Ground state of a quantum tree with five Dirichlet ends

The wires are AB, CE, CF, FG, HI, HK, IL, KM, GO, GO, KO of length 1; AC, CD, FH, HJ, AO, IO of length 2. On each, the Hamiltonian is −d²/dx². At an end marked O, ψ = 0. At the vertices A to M, ψ is continuous and its outgoing slopes add up to zero. Bound the lowest level λ₁.

Bounds are rounded outwards (lower ones down, upper ones up), and the tabulated energies are rounded up. Gaps come from the printed bounds.

The total length is 23, and cutting AB, CD, CE, HJ, IL or KM would isolate a part from O, so rearrangement onto an interval with one free end gives λ₁ ≥ π²/2116 ≥ 0.00466.

The torsion function w solves −w″ = 1. Its vertex values, named after the vertices, obey Σ(own − neighbour's)/ℓ = Σℓ/2, summed over a vertex's wires, of lengths ℓ:

4A − 2B − C = 5
−2A + 2B = 1
−A + 6C − D − 2E − 2F = 6
−C + D = 2
−2C + 2E = 1
−2C + 5F − 2G − H = 4
−2F + 6G = 3
−F + 6H − 2I − J − 2K = 6
−2H + 5I − 2L = 4
−H + J = 2
−2H + 6K − 2M = 3
−2I + 2L = 1
−2K + 2M = 1

So (A, B, C, D, E, F, G, H, I, J, K, L, M) = (4938, 5221, 6480, 7612, 6763, 4704, 1851, 4594, 4006, 5726, 2863, 4289, 3146)/566.

wire | ℓ | w, with x from the first end | maximum | ∫w | ∫w²
AB | 1 | 2469/283 + x − x²/2 | 9.224 at B | 9.06 | 82.1
AC | 2 | 2469/283 + 1337x/566 − x²/2 | 11.45 at C | 20.84 | 218.4
CD | 2 | 3240/283 + 2x − x²/2 | 13.449 at D | 25.56 | 327.5
CE | 1 | 3240/283 + x − x²/2 | 11.95 at E | 11.78 | 138.8
CF | 1 | 3240/283 − 1493x/566 − x²/2 | 11.45 at C | 9.96 | 100.1
FG | 1 | 2352/283 − 1285x/283 − x²/2 | 8.311 at F | 5.87 | 36.6
FH | 2 | 2352/283 + 511x/566 − x²/2 | 8.719 at x = 511/566 | 17.09 | 146.2
HI | 1 | 2297/283 − 305x/566 − x²/2 | 8.117 at H | 7.68 | 59.1
HJ | 2 | 2297/283 + 2x − x²/2 | 10.12 at J | 18.90 | 179.3
HK | 1 | 2297/283 − 724x/283 − x²/2 | 8.117 at H | 6.67 | 45.3
IL | 1 | 2003/283 + x − x²/2 | 7.578 at L | 7.41 | 54.9
KM | 1 | 2863/566 + x − x²/2 | 5.558 at M | 5.39 | 29.1
AO | 2 | 2469/283 − 1903x/566 − x²/2 | 8.724 at A | 9.39 | 56.8
GO | 1 | 1851/566 − 784x/283 − x²/2 | 3.270 at G | 1.72 | 3.8
GO | 1 | 1851/566 − 784x/283 − x²/2 | 3.270 at G | 1.72 | 3.8
IO | 2 | 2003/283 − 1437x/566 − x²/2 | 7.078 at I | 7.74 | 38.4
KO | 1 | 2863/566 − 1290x/283 − x²/2 | 5.058 at K | 2.61 | 9.0

For a positive function, the least value of −w″/w is a lower bound (Barta), so λ₁ ≥ 1/max w ≥ 0.07435. As a trial state, w gives λ₁ ≤ ∫w/∫w² ≈ 169.4/1529, at most 0.1108.

Grounding one more vertex (ψ = 0 there) gives a lowest level of at most λ₂. The new torsion function peaks at 65/7 for A, 10.80 for B, 151/19 for C, 391/43 for D, 8.819 for E, 7 for F, 11.72 for G, 454/41 for H, 12.31 for I, 364/29 for J, 364/29 for K, 12.82 for L and 352/27 for M. With F grounded it has A = 27/5, B = 59/10, C = 24/5, D = 34/5, E = 53/10, G = 1/2, H = 5, I = 5, J = 7, K = 7/2, L = 11/2, M = 4 and peaks at J, so Barta gives λ₂ ≥ 0.142.

With more digits, the energy of w is 169.4140/1529.248 ≈ 0.110783, and its variance is 23/1529.248 − 0.110783² ≈ 0.002767. Temple's bound is 0.110783 − 0.002767/(0.142 − 0.110783), so λ₁ ≥ 0.0221, no better than Barta's 0.07435. Each further step solves −v″ = w and replaces w by v. The table gives its energy and variance, and Temple's bound both with λ₂ ≥ 0.142 and with λ₂ ≥ 0.199, which an exact count of levels proves.

step | upper | variance | lower, with 0.142 | with 0.199 | smaller gap/upper | time so far
1 | 0.1108 | 0.002767 | 0.0221 | 0.0794 | 28% | <1 ms
2 | 0.10693 | 0.000106 | 0.1039 | 0.1057 | 1.2% | 3 ms
3 | 0.10623 | 2.51×10⁻⁵ | 0.10552 | 0.10595 | 0.26% | 6 ms
4 | 0.106039 | 6.93×10⁻⁶ | 0.105846 | 0.105964 | 0.071% | 8 ms